Bounds on ground-state correlations in the extended Hubbard model on the diamond chain with flux π at n = 5/6

Spin-½ electrons move on an infinite one-dimensional lattice with sites A, B and C in each cell. Each cell's bonds, with the far end's cell offset in brackets, are A–B, A–C, B–A(1), with t = 1; C–A(1), with t = −1. Coordination numbers are 4 for A, and 2 for B and C.

  H = Σ_bonds [−t T_ij + V n_i n_j] + Σ_sites U d_i,

with T_ij = Σ_σ (c†_iσ c_jσ + h.c.), n_i = n_i↑ + n_i↓ and d_i = n_i↑ n_i↓. Here V = 0.5 and U = 4. There are n = 5/6 electrons per site, or 5/2 per cell, and e is the ground-state energy per site. What can be proved about ⟨d(A0)⟩ and ⟨T(A0,B0)⟩ and about other local means, in any ground state averaged over the translations and point symmetries of H? Sites are named by position, so B1 is site B of cell 1.

Bounds and proved ranges are rounded outwards (lower ends down, upper ends up), and a tiny safety margin can shift even round values. Percentages and ratios come from the printed numbers.

Averaging also over spin rotations changes none of the means bounded here. The state's expectation values (moments) have the given density, and obey four more kinds of constraint. Minimizing and maximizing a mean over all symmetric moments that do so is a semidefinite program, whose dual certifies the range. Symmetries may change signs of c, so within a type a hopping on a bond of opposite t counts with a minus sign.

Positivity: ⟨O†O⟩ ≥ 0 for every O on one bond, and for all linear combinations of the following. Operators are taken from windows: those of radius 0 to 4, counted in bonds, around the site A0 hold 1, 5, 7, 11 and 13 sites. The largest supplies c_i; b_i. That of radius 1 supplies S_i; {n_i, n_i²}; c_i c_i; c†_i c_j; c_i c_j; ñ_i c_j; S_i c_j; c†_i c_j c_j; S_i S_j; c†_i c_j c_k. Here a pair i, j is a bond; a triple i, j, k is any three connected sites; ñ_i = n_i − 1; b_iσ = (2n_i,−σ − 1)c_iσ; S is the spin. Adjoints and all spin components are included. Positivity is also imposed for all O on the sites A0 B0 C0 A1. These involve 685 moments and give e ≥ −0.5482.

Energy: a ground state lies below every trial state. Uncorrelated sites, filled at random so as to minimize just the on-site terms, have energy 25/54. A Hartree–Fock state in a quadrupled cell (local spins up to 0.33, hardly any net spin, densities that differ by up to 0.22 on equivalent sites) gives e ≤ −0.3762. Matrix-product states of bond dimension 16, 40 and 100 give e ≤ −0.4503, −0.4603 and −0.4608. So the moments' energy is held below −0.4608.

Stationarity: ⟨[H, O]⟩ = 0 for every number-conserving O. A search among O of low degree gave six independent equations with no new moments, raising the bound to −0.5477. An example follows. We write X_ij = Σ_σ (c†_iσ c_jσ + h.c.) n_i,−σ.
O = Σ_σ c†_iσ c_jσ − h.c., with i = B1, j = A1, gives after merging equivalent terms
  −2⟨n(A1)⟩ + 2⟨n(B1)⟩ − 3.5⟨X(A1,B1)⟩ + 3.5⟨X(B1,A1)⟩ + ⟨T(B0,B1)⟩ − ⟨T(C0,B1)⟩ − 0.5⟨n(B1) T(A1,C1)⟩ + 0.5⟨n(A1) T(B1,A2)⟩ − 0.5⟨n(B0) T(A1,B1)⟩ − 0.5⟨n(C0) T(A1,B1)⟩ = 0.
From the best trial state's unrounded means these terms are about −1.5085, 1.7458, −1.0361, 1.0660, 0.2467, 0.2467, −0.3690, 0.3305, −0.3610 and −0.3610, with sum 0.0001. Without stationarity, the moments found at the lowest and highest ⟨d(A0)⟩ make it 1.35 and −1.34.

Stability: the state is a ground state of H − μN for some chemical potential μ, so ⟨O†[H − μN, O]⟩ ≥ 0. This is imposed for linear combinations of one-site operators from the window of radius 1. Since μ is unknown, they have to conserve N. For Hermitian O it is the sum rule ⟨[O, [H, O]]⟩ ≥ 0:
  O = d(A0) gives 4⟨X(A0,B0)⟩ ≥ 0;
  O = n(A0) gives 4⟨T(A0,B0)⟩ ≥ 0.

The table has the proved ranges as constraints are added, and then as some are weakened again.
constraints | ⟨d(A0)⟩ | ⟨T(A0,B0)⟩ | seconds
single bonds and energy | 0.000 to 0.734 | 0.629 to 1.768 | <0.1
positivity and energy | 0.008 to 0.217 | 0.695 to 0.975 | 8
+ stationarity | 0.047 to 0.134 | 0.756 to 0.931 | 7
+ stability | 0.047 to 0.134 | 0.756 to 0.931 | 8
all four, with the mean-field ceiling −0.3762 | 0.028 to 0.169 | 0.663 to 0.946 | 7
no energy ceiling | 0.000 to 0.646 | −0.001 to 0.952 | 7
no energy ceiling and no stability | 0.000 to 0.753 | −0.934 to 0.952 | 7
For ⟨d(A0)⟩, stationarity narrows the range by 58%. With no ceiling it is 7.4 times as wide, and there stability cuts 14% of the range. For ⟨T(A0,B0)⟩, stationarity narrows the range by 38%. With no ceiling it is 5.4 times as wide, and there stability cuts 49% of the range.

With all constraints, and P_ij = c†_i↑ c†_i↓ c_j↓ c_j↑ + h.c., the proved ranges are these, beside uncertified values.
mean | bonds apart | proved range | best trial state | mean field
⟨n(B0)⟩ | 0 | 0.827 to 0.925 | 0.873 | 0.885
⟨n(A0)⟩ | 0 | 0.651 to 0.846 | 0.754 | 0.729
⟨d(A0)⟩ | 0 | 0.047 to 0.134 | 0.088 | 0.115
⟨d(B0)⟩ | 0 | 0.038 to 0.096 | 0.069 | 0.090
⟨T(A0,B0)⟩ | 1 | 0.756 to 0.931 | 0.859 | 0.848
⟨T(B0,C1)⟩ | 2 | −0.272 to 0.699 | 0.247 | 0.216
⟨S(A0)·S(B0)⟩ | 1 | −0.187 to −0.062 | −0.120 | −0.098
⟨S(B0)·S(C0)⟩ | 2 | −0.372 to 0.137 | −0.174 | 0.092
⟨S(B0)·S(B1)⟩ | 2 | −0.473 to 0.188 | −0.042 | −0.005
⟨n(A0) n(B0)⟩ | 1 | 0.481 to 0.632 | 0.575 | 0.542
⟨n(B0) n(C0)⟩ | 2 | 0.611 to 0.902 | 0.764 | 0.763
⟨n(B0) n(B1)⟩ | 2 | 0.529 to 0.932 | 0.754 | 0.770
⟨P(A0,B0)⟩ | 1 | 0.019 to 0.097 | 0.059 | 0.077

The sign of the spin correlation is antiferromagnetic for ⟨S(A0)·S(B0)⟩, and left open for ⟨S(B0)·S(C0)⟩ and ⟨S(B0)·S(B1)⟩. The ranges exclude none of the mean-field values. The energy itself is known to 9.4% of the 0.9238 gained over the uncorrelated sites: −0.5477 ≤ e ≤ −0.4608.